The Neumann gap of a polyomino of 18 squares

· · A · B · ·
· C D E F G ·
· H I J · K ·
L M N · · O P
· Q R · · · ·

With ∂ψ/∂n = 0 on the boundary of these 18 unit squares, the continuum −∇² has λ₁ = 0. Bound λ₂. Refine the bounds with high-order elements.

Bounds are rounded outwards (lower ones down, upper ones up). Widths come from the printed bounds.

Let m be the mean of ψ on a square. Over adjacent pairs, Σ(m − m′)² ≤ ∫|∇ψ|², and the variance within the squares is at most ∫|∇ψ|²/π². Adding the variances between and within them gives 1/λ₂ ≤ 1/a + 1/π², where a is the gap of the squares' graph Laplacian.

Dropping CH, EJ, MN and QR leaves a tree. Join every pair of squares by its path. By Cauchy–Schwarz, 18/a is at most the largest total length of the paths through one link.

link | smaller side | sizes | each side's summed distances to it | total length
DE | BEFGKOP | 7, 11 | 17, 23 | 7×11 + 11×17 + 7×23 = 425
DI | HIJLMNQR | 8, 10 | 13, 26 | 8×10 + 10×13 + 8×26 = 418
EF | BFGKOP | 6, 12 | 11, 34 | 6×12 + 12×11 + 6×34 = 408
FG | GKOP | 4, 14 | 6, 47 | 4×14 + 14×6 + 4×47 = 328
HI | HLMQ | 4, 14 | 5, 40 | 4×14 + 14×5 + 4×40 = 286
GK | KOP | 3, 15 | 3, 61 | 3×15 + 15×3 + 3×61 = 273
HM | LMQ | 3, 15 | 2, 54 | 3×15 + 15×2 + 3×54 = 237
KO | OP | 2, 16 | 1, 76 | 2×16 + 16×1 + 2×76 = 200
IN | NR | 2, 16 | 1, 46 | 2×16 + 16×1 + 2×46 = 140
OP | P | 1, 17 | 0, 92 | 17 + 92 = 109
LM | L | 1, 17 | 0, 70 | 17 + 70 = 87
MQ | Q | 1, 17 | 0, 70 | 17 + 70 = 87
NR | R | 1, 17 | 0, 62 | 17 + 62 = 79
BF | B | 1, 17 | 0, 56 | 17 + 56 = 73
IJ | J | 1, 17 | 0, 48 | 17 + 48 = 65
AD | A | 1, 17 | 0, 46 | 17 + 46 = 63
CD | C | 1, 17 | 0, 46 | 17 + 46 = 63

So a ≥ 18/425 and λ₂ ≥ 0.0421. The full Laplacian has the diagonal (1, 1, 2, 4, 3, 3, 2, 3, 4, 2, 2, 1, 4, 3, 2, 1, 2, 2). With 0.0829 taken off it, the pivots are 0.917, 0.917, 1.92, 2.31, 2.48, 1.42, 1.21, 2.25, 2.64, 0.659, 0.948, 0.917, 2.03, 0.901, 0.600, −0.750, 1.29, 0.0016. Only P's is negative, so a > 0.0829 and λ₂ ≥ 0.0822. From above, try a bilinear ψ with these corner values:

  ·   ·  −5  −5   8   7   ·   ·
  ·  −7  −6  −4   5   9  13   ·
  ·  −8  −7  −4   1  13  15   ·
−11 −10  −9  −6  −3  20  21  23
−11 −11 −10 −10   ·  22  22  23
  · −11 −11 −11   ·   ·   ·   ·

Summed from A to R, ∫|∇ψ|² = (10 + 40 + 12 + 40 + 334 + 448 + 112 + 30 + 78 + 154 + 268 + 4 + 12 + 60 + 16 + 16 + 4 + 6)/6 = 274, ∫ψ² = (904 + 1906 + 1770 + 1012 + 172 + 1972 + 5680 + 2616 + 1560 + 400 + 10846 + 4162 + 3606 + 2784 + 16264 + 17830 + 4162 + 3972)/36 = 13603/6 and ∫ψ = 1. Without its mean, ψ gives λ₂ ≤ 0.121. On triangles of diameter h, Crouzeix–Raviart elements with Liu's correction, and conforming linear ones, give these lower and upper bounds:

h | edges | lower | upper | width/upper | time
1 | 123 | 0.091 | 0.124 | 27% | 6 ms
1/2 | 462 | 0.099 | 0.113 | 12% | 10 ms
1/4 | 1788 | 0.1032 | 0.1083 | 4.7% | 30 ms
1/8 | 7032 | 0.1046 | 0.1067 | 2.0% | 0.2 s (also bounding λ₃ to λ₆)

The finest mesh also proves λ₃ ≥ ρ = 0.392. For a normalized trial state u of energy Λ < ρ and a field σ with div σ = −Λu and σ·n = 0 on the walls, let η² = ∫|σ − ∇u|². Lehmann–Goerisch gives 1/λ₂ ≤ 1/Λ + ρη²/(Λ²(ρ − Λ)).

degree | triangles | η² | lower | upper Λ | width/upper | time
2 | 72 | 0.0041 | 0.1031 | 0.10852 | 5.0% | 10 ms
3 | 312, graded | 5.0×10⁻⁵ | 0.105621 | 0.105690 | 0.065% | 30 ms
4 | 552, graded | 1.4×10⁻⁶ | 0.1056526 | 0.1056546 | 0.0019% | 90 ms